Weighted clusters for the SU(3) Heisenberg model on the pendant-spin Cairo pentagonal lattice, J = (1, 1, 1, 1)

SU(3) spins, each with three colours, sit on the infinite Cairo pentagonal lattice with one extra site hanging from every site. Its 2D cell has twelve sites (A1, A2, B1 to B4, C1, C2, D1 to D4), and B3(1,0) is B3 shifted by (1,0) cells. Each cell's 16 bonds form four symmetry classes:
class 1, J₁ = 1: A1–B1, A1–B2, A1–B3(1,0), A1–B4, A2–B1(0,1), A2–B2(−1,1), A2–B3, A2–B4 (making a connected net)
class 2, J₂ = 1: B1–B3, B2–B4(0,−1) (making dimers)
class 3, J₃ = 1: A1–C1, A2–C2 (to the pendant sites, making dimers)
class 4, J₄ = 1: B1–D3, B2–D4, B3–D1, B4–D2 (to the pendant sites, making dimers)
H = Σ J Pᵢⱼ counts each bond once. Pᵢⱼ swaps two sites' colours. Bound the ground-state energy per site, e.

Bounds are rounded outwards (lower ones down, upper ones up). Unless stated otherwise, gaps and percentages come from the printed numbers.

Let p₁, p₂, p₃, p₄ be the means of ⟨P⟩ over each class. Then e = (2/3)p₁ + (1/6)p₂ + (1/6)p₃ + (1/3)p₄. The contents of Young diagrams with at most three rows show p₃ ≥ −1 on a bond, p₄ ≥ −1 on a bond, 2p₁ + p₂ + p₄ ≥ −2 on a four-arm star (B1, A1, B3, D3, A2(0,−1)) and 4p₁ + p₃ ≥ −2 on a five-arm star (A1, B1, B2, B4, C1, B3(1,0)). Multiplying by 1/12, 1/6, 1/6 and 1/12 and summing gives e ≥ −0.7500.

Any state bounds e from above. These repeat a unit along the given cell vectors, perhaps with commuting or disjoint gates on top, so that interval arithmetic can evaluate them on the infinite lattice.
optimized unit | repeated by | e ≤
twelve unentangled spins | (1,0) (0,1) | 10⁻⁶
one 10-site, one 8-site and one 6-site cluster | (1,1) (1,−1) | −0.4548
one 10-site, one 8-site and one 6-site cluster joined by five 3-site gates | (1,1) (1,−1) | −0.4918

For Anderson's cluster bound, spread one cell's total couplings, 8 for p₁, 2 for p₂, 2 for p₃ and 4 for p₄, over the matching terms in a cluster, to make an operator W. Averaged over its symmetry copies, ⟨W⟩ = 12e in the ground state, so e ≥ λ/12 for its lowest eigenvalue λ. The weights can be tuned, and other terms added with weights that cancel over equivalent places, since neither changes that average. These are four of 28 clusters tried with tuned weights, each the best trade-off of bound and simplicity in its size range, except III, picked as a weaker contrast:
I, B1 with its four neighbours and two further sites: B1, B3, D3, A1, A2(0,−1), C1, C2(0,−1)
II, a class-1 bond with its seven neighbours: A1, B1, C1, D3, B3, B2, B4, A2(0,−1), B3(1,0)
III, B1 with its four neighbours and four further sites: B1, B3, D3, A1, A2(0,−1), C1, C2(0,−1), B3(1,0), B3(0,−1)
IV, a class-1 bond with its seven neighbours and two further sites: A1, B1, C1, D3, B3, B2, B4, A2(0,−1), B3(1,0), B4(0,−1), D1

The table has certified lower bounds on e, with the number of free weights in brackets. The gap is from a row's best bound to the best trial state's energy, relative to 0.9362, that state's depth below the infinite-temperature energy 4/9.
cluster | sites | bonds by class | equal weights | tuned weights | added pair terms | added three-site terms | gap | seconds
I | 7 | 2+1+2+1 | −0.7368 | none free | none free | none free | 26% | 0.1
II | 9 | 5+1+1+1 | −0.7591 | −0.7159 (4) | −0.6716 (15) | −0.6594 (33) | 18% | 2
III | 9 | 4+1+2+1 | −0.9389 | −0.7360 (1) | −0.7068 (2) | −0.7044 (3) | 23% | 0.7
IV | 11 | 6+2+1+2 | −0.7963 | −0.6787 (7) | −0.6327 (29) | not run | 15% | 13
On IV, tuned weights close 39% of the gap from −0.7963 and added pair terms 15%.

Number the sites of IV from 1 to 11. Each row's terms share its weight evenly.
for | terms | equal weight | mean in a ground state of that W | tuned weight
p₁ | 1–2 | 4/3 | 0.018 | 3.2
p₁ | 1–6 | 4/3 | −0.114 | 1.35
p₁ | 1–7 | 4/3 | −0.427 | 1.33
p₁ | 1–9 | 4/3 | −0.427 | 1.33
p₁ | 2–8 | 4/3 | −0.394 | 0.72
p₁ | 8–10 | 4/3 | −0.816 | 0.07
p₂ | 2–5 | 1 | −0.226 | 1.98
p₂ | 6–10 | 1 | −0.894 | 0.02
p₃ | 1–3 | 2 | −0.913 | 2
p₄ | 2–4 | 2 | −0.898 | 2.51
p₄ | 5–11 | 2 | −0.967 | 1.49
Equal weights let p₁ be −0.816 on 8–10 but 0.018 on the equivalent 1–2. Tuning gives these two terms the weights 0.070 and 3.2, and both means become −0.269 in a mixture of the tuned W's lowest states. For the Young diagrams [5,3,3], [4,4,3], [6,3,2], [5,4,2], [7,2,2], W's lowest levels are −8.1445, −8.1439, −8.0838, −8.0565, −7.8615, and no other sector goes below the least of them. With these rounded weights, interval Cholesky factorization proves W ≥ −8.1446, so e ≥ −0.6788. The table's −0.6787 comes from a separate certificate, with the weights tuned to seven decimals.

That optimum still tells apart operators that the lattice makes equivalent. Added terms equalize the sets (a), (b) and (c) in turn, each the best of up to four tried, using five of the 22 further free weights.
set | added terms | mean just before its turn | weight
(a) | P on 2–3 | 0.396 | 0.35
(a) | P on 3–6 | −0.307 | −0.11
(a) | P on 3–7 | −0.339 | −0.12
(a) | P on 3–9 | −0.339 | −0.12
(b) | P on 1–4 | 0.264 | 0.31
(b) | P on 4–8 | −0.644 | −0.31
(c) | P on 2–11 | 0.226 | 0.48
(c) | P on 4–5 | −0.081 | −0.48
The eleven earlier weights are now 2.96, 1.2, 1.2, 1.2, 1.41, 0.03, 1.98, 0.02, 2, 3.82, 0.18. With this rounding, W ≥ −7.6919, so e ≥ −0.6410, a gain of 0.0378. With unrounded weights, the three steps bring 45.3%, 33.5% and 21.2% of the gain. The table's −0.6327 comes from a separate certificate, with all 29 free weights tuned to seven decimals.

The best lower bound is the table's entry for IV with added pair terms, whose certificate isn't printed. So −0.6327 ≤ e ≤ −0.4918, which is 0.4918 to 0.6327 below the unentangled state's 0.
uncertified mean | optimum of cluster IV | best trial state | difference × coefficient in e
p₁ | −0.2934 | −0.0668 | 0.1511
p₂ | −0.3682 | −0.2883 | 0.0133
p₃ | −0.6314 | −0.7725 | −0.0235
p₄ | −0.8113 | −0.8117 | −0.0001
The last column adds up to 0.1408, which differs from cluster IV's gap of 0.1409 owing to rounding.

Retuning cluster II, without added terms, at other values of J₄ gives these bounds, beside its uncertified means:
J₄ | e ≥ | p₁ | p₂ | p₃ | p₄
0.25 | −0.5201 | −0.27 | −0.90 | −0.87 | −0.51
0.5 | −0.5674 | −0.26 | −0.73 | −0.90 | −0.73
0.75 | −0.6394 | −0.26 | −0.55 | −0.89 | −0.90
1.25 | −0.7945 | −0.26 | −0.50 | −0.86 | −0.95
1.5 | −0.8746 | −0.25 | −0.49 | −0.85 | −0.97
2 | −1.0369 | −0.25 | −0.48 | −0.83 | −0.98
Used as a trial state at another J₄, the original ground state has energy e + ((1/3)p₄)(J₄ − 1), which can't be below that row's bound. Since e ≤ −0.4918, J₄ = 0.25 gives p₄ ≤ (−0.5201 + 0.4918)/(−0.25) ≤ 0.114.